The best order of 5 unequal ions in a linear harmonic trap

5 classical particles move on the x axis: 3 of kind A (charge q = 1, trap energy 0.5x² − 0.2x), 1 of kind B (charge q = 2, trap energy x² − x) and 1 of kind C (charge q = 4, trap energy 2x² + 0.4x). A pair at distance r adds qq′/r. Find the order in the ground state, and enclose its energy E₀.

Bounds, including the cost of other orders, are rounded outwards (lower ones down, upper ones up), and the closest rival's energy down and its slack up. Percentages come from the printed bounds.

In a fixed order each pair energy is convex in x′ − x, so it lies above its tangent at trial positions, a constant force qq′/r². The particles then decouple. With G the net force on one from the others and the linear term, minimizing kx²/2 − Gx, where k = q, gives E ≥ E_trial − Σ (kx − G)²/(2k) for that whole order. Take ACAAB at −2.14, −0.73, 0.5, 1.24, 2.27. For each later particle, a row gives the distance, the pair energy and the force on that particle.
A₁ | 1.41, 2.8368794, 2.01197 | 2.64, 0.3787879, 0.14348 | 3.38, 0.295858, 0.08753 | 4.41, 0.4535147, 0.10284
C₂ | 1.23, 3.2520325, 2.64393 | 1.97, 2.0304569, 1.03069 | 3, 2.6666667, 0.88889
A₃ | 0.74, 1.3513514, 1.82615 | 1.77, 1.1299435, 0.63839
A₄ | 1.03, 1.9417476, 1.88519
particle | G | kx | slack
A₁ | −2.14582 | −2.14 | 1.69×10⁻⁵
C₂ | −2.95154 | −2.92 | 0.000124
A₃ | 0.52287 | 0.5 | 0.000262
A₄ | 1.25918 | 1.24 | 0.000184
B₅ | 4.51531 | 4.54 | 0.000152
The rows' pair energies sum to 3.96504 + 7.9491561 + 2.4812949 + 1.9417476, and the trap adds 6.9203000. The minimum for ACAAB is therefore in [23.25679, 23.25754].

trial for ACAAB | lower | upper | gap/E₀
equal spacing 1.1 from −2, matched to the equilibrium | 19.1 | 24.0 | 21%
equilibrium rounded to 0.1 | 23.06 | 23.29 | 0.99%
equilibrium rounded to 0.01 | 23.25679 | 23.25754 | 0.0032%
equilibrium rounded to 0.001 | 23.2574181 | 23.2574218 | 1.6×10⁻⁵%

The closest rival, CAAAB, taken at −1.32, −0.09, 0.61, 1.32, 2.32, has the unbalanced forces −0.015, 0.046, 0.037, −0.059, −0.008, so it can't go below its energy less its slack, 23.2957 − 0.0036 = 23.2921. Certifying all 20 orders at their equilibria, in interval arithmetic, took 0.03 s. The table has the lowest 14 and the highest two.
rank | order | spacings | E, at least
1 | ACAAB | 1.41, 1.23, 0.74, 1.03 | 23.2574210
2 | CAAAB | 1.23, 0.70, 0.70, 1.00 | 23.2954
3 | ACABA | 1.41, 1.26, 0.98, 1.07 | 23.430
4 | CAABA | 1.25, 0.71, 0.93, 1.05 | 23.435
5 | AACAB | 0.86, 1.23, 1.29, 1.08 | 23.652
6 | CABAA | 1.27, 0.94, 0.92, 0.84 | 23.714
7 | ACBAA | 1.42, 1.54, 0.94, 0.85 | 23.787
8 | AACBA | 0.86, 1.24, 1.59, 1.09 | 23.903
9 | CBAAA | 1.55, 0.87, 0.72, 0.82 | 24.144
10 | AAACB | 0.83, 0.73, 1.15, 1.72 | 24.45
11 | ABCAA | 1.12, 1.37, 1.30, 0.89 | 25.95
12 | BCAAA | 1.46, 1.22, 0.75, 0.84 | 25.99
13 | AABCA | 0.85, 0.96, 1.33, 1.49 | 26.44
14 | BACAA | 0.93, 1.14, 1.30, 0.88 | 26.60
19 | ABAAC | 1.08, 0.83, 0.65, 1.10 | 28.35
20 | BAAAC | 0.88, 0.64, 0.64, 1.09 | 29.07
The first equilibrium's energy is at most 23.2574211. So 23.2574210 ≤ E₀ ≤ 23.2574211, and the ground state is ACAAB. Any other order costs at least 0.037 more, about 0.16% of E₀.